The one-dimensional exponential model of [He–H–He]⁺

Four electrons on a continuous line repel by w(r) = exp(−r/3), in atomic units. Fixed nuclei of charges 2, 1 and 2 at x = −2.75, −1.25 and 2.75 attract each with v(x) = −2 exp(−|x + 2.75|/3) − exp(−|x + 1.25|/3) − 2 exp(−|x − 2.75|/3). E is the lowest triplet, and E′ the second triplet. Nuclear repulsion is not included.

Bounds, including those on v, orbital energies and Onsager's cost, are rounded outwards (lower ones down, upper ones up). Gaps and the percentage recovered come from the printed numbers.

Cutting the line at ±14 with Neumann conditions can only lower E, and v ≥ −0.069 outside. With one, two, three or four electrons out there, their repulsion dropped and the rest bounded as below, the energy is at least −5.949 − 0.069 = −6.018, −4.421 − 2 × 0.069 = −4.559, −2.519 − 3 × 0.069 = −2.726 or −4 × 0.069 = −0.276. So a lower bound for |x| < 14 holds on the whole line, up to −6.018.

At the nuclei, v(−2.75) = −2 − exp(−0.5) − 2 exp(−11/6) = −2.926, v(−1.25) = −2 exp(−0.5) − 1 − 2 exp(−4/3) = −2.740 and v(2.75) = −2 exp(−11/6) − exp(−4/3) − 2 = −2.583. Inside the cuts, orbitals 1 to 5 have energies of at least −2.519, −2.150, −1.915, −1.516, −1.180. Dropping w gives E ≥ −2 × 2.519 − 2.150 − 1.915 = −9.103.

Onsager: w is positive definite, so the four electrons with countercharges 1.1, 1 and 1.2 at −2.75, −1.25 and 2.75 have energy ≥ 0, self-terms included. In place of their repulsion, v becomes −0.9 exp(−|x + 2.75|/3) − 0.8 exp(−|x − 2.75|/3), at a cost of ½(4 + 1.1² + 1² + 1.2²)w(0) + 1.1w(1.5) + 1.2w(4) + 1.32w(5.5) ≤ 5.020. The new levels inside the cuts give E ≥ −2 × 0.753 − 0.660 − 0.423 − 5.020 = −7.609, recovering 60% of w's effect (about 2.47).

A preliminary trial state gives E ≤ −6.63. Bazley's inequality w ≥ P[P(w + c)⁻¹P]⁻¹P − c holds for any projection P and shift c > 0. If P keeps the orbital products with energy under the cutoff −6.63 + 6c, all others stay at or above −6.63, and a finite matrix gives the bound. Projected singly, the pairs in the orbitals (1,1,2,3), even or odd under exchange, would trade means for harmonic means:
pair | number | ⟨w⟩ | 1/⟨1/(w + 0.02)⟩ − 0.02
(1,1) even | 1 | 0.714 | 0.655
(1,2) odd | 1.5 | 0.369 − 0.041 ≈ 0.328 | 0.267
(1,2) even | 0.5 | 0.369 + 0.041 ≈ 0.410 | 0.300
(1,3) odd | 1.5 | 0.500 − 0.072 ≈ 0.428 | 0.333
(1,3) even | 0.5 | 0.500 + 0.072 ≈ 0.572 | 0.376
(2,3) odd | 1 | 0.456 − 0.124 ≈ 0.332 | 0.238
First order is about −9.103 + 0.714 + 1.5 × 0.328 + 0.5 × 0.410 + 1.5 × 0.428 + 0.5 × 0.572 + 0.332 ≈ −6.432. The cutoff −6.51 keeps 137 triplets and gives −6.644. The best trial state's main configurations in the first eight orbitals have these uncertified weights.
orbitals | energy | in that matrix's lowest state | in the best trial state
(1,1,2,3) | −2 × 2.519 − 2.150 − 1.915 = −9.103 | 0.7131 | 0.7117
(1,1,2,5) | −2 × 2.519 − 2.150 − 1.180 = −8.368 | 0.1012 | 0.1010
(1,1,2,4) | −2 × 2.519 − 2.150 − 1.516 = −8.704 | 0.0747 | 0.0738
(1,2,3,4) | −2.519 − 2.150 − 1.915 − 1.516 = −8.100 | 0.0424 | 0.0433
(1,1,3,4) | −2 × 2.519 − 1.915 − 1.516 = −8.469 | 0.0198 | 0.0199
(1,2,3,3) | −2.519 − 2.150 − 2 × 1.915 = −8.499 | 0.0183 | 0.0178
(1,2,2,4) | −2.519 − 2 × 2.150 − 1.516 = −8.335 | 0.0068 | 0.0068
all others | – | 0.0237 | 0.0257

Rayleigh–Ritz with walls at ±14 gives upper bounds, and gaps are relative to w's effect, 2.47.
c | cutoff | Neumann states | lower | upper | gap | time
0.02 | −6.51 | 137 | −6.6434 | −6.6343 | 0.37% | 0.098 s
0.15 | −5.73 | 367 | −6.6392 | −6.6353 | 0.16% | 0.25 s
0.3 | −4.83 | 938 | −6.6377 | −6.6356 | 0.085% | 0.78 s
With fewer states, Neumann cuts at ±4 give −6.919 inside but only −8.403 outside, and walls there give −6.060. Neumann cuts at ±8 give −6.639 inside and −6.457 outside, and walls there give −6.635. Altogether −6.6377 ≤ E ≤ −6.6356.

The same method encloses the other state.
state | bound without w (inside the cuts) | main orbitals and weight | lower | upper | minus E
second triplet | −8.734 | (1,2,2,3), 59% | −6.4561 | −6.4541 | [0.1795, 0.1836]

Moving the three nuclei gives:
spacings | nuclear repulsion | that plus E | E′ − E
0.5, 3 | 2w(0.5) + 2w(3) + 4w(3.5) = 3.6743 | [−3.8855, −3.8830] | [0.2311, 0.2372]
1, 3.5 | 2w(1) + 2w(3.5) + 4w(4.5) = 2.9484 | [−4.1305, −4.1271] | [0.2154, 0.2221]
1.5, 4 | 2w(1.5) + 2w(4) + 4w(5.5) = 2.37977 | [−4.2580, −4.2558] | [0.1795, 0.1836]
2, 4.5 | 2w(2) + 2w(4.5) + 4w(6.5) = 1.9313 | [−4.3175, −4.3146] | [0.1255, 0.1323]
3, 5.5 | 2w(3) + 2w(5.5) + 4w(8.5) = 1.2908 | [−4.3406, −4.3369] | [0.0308, 0.0388]
The total falls at each step outwards.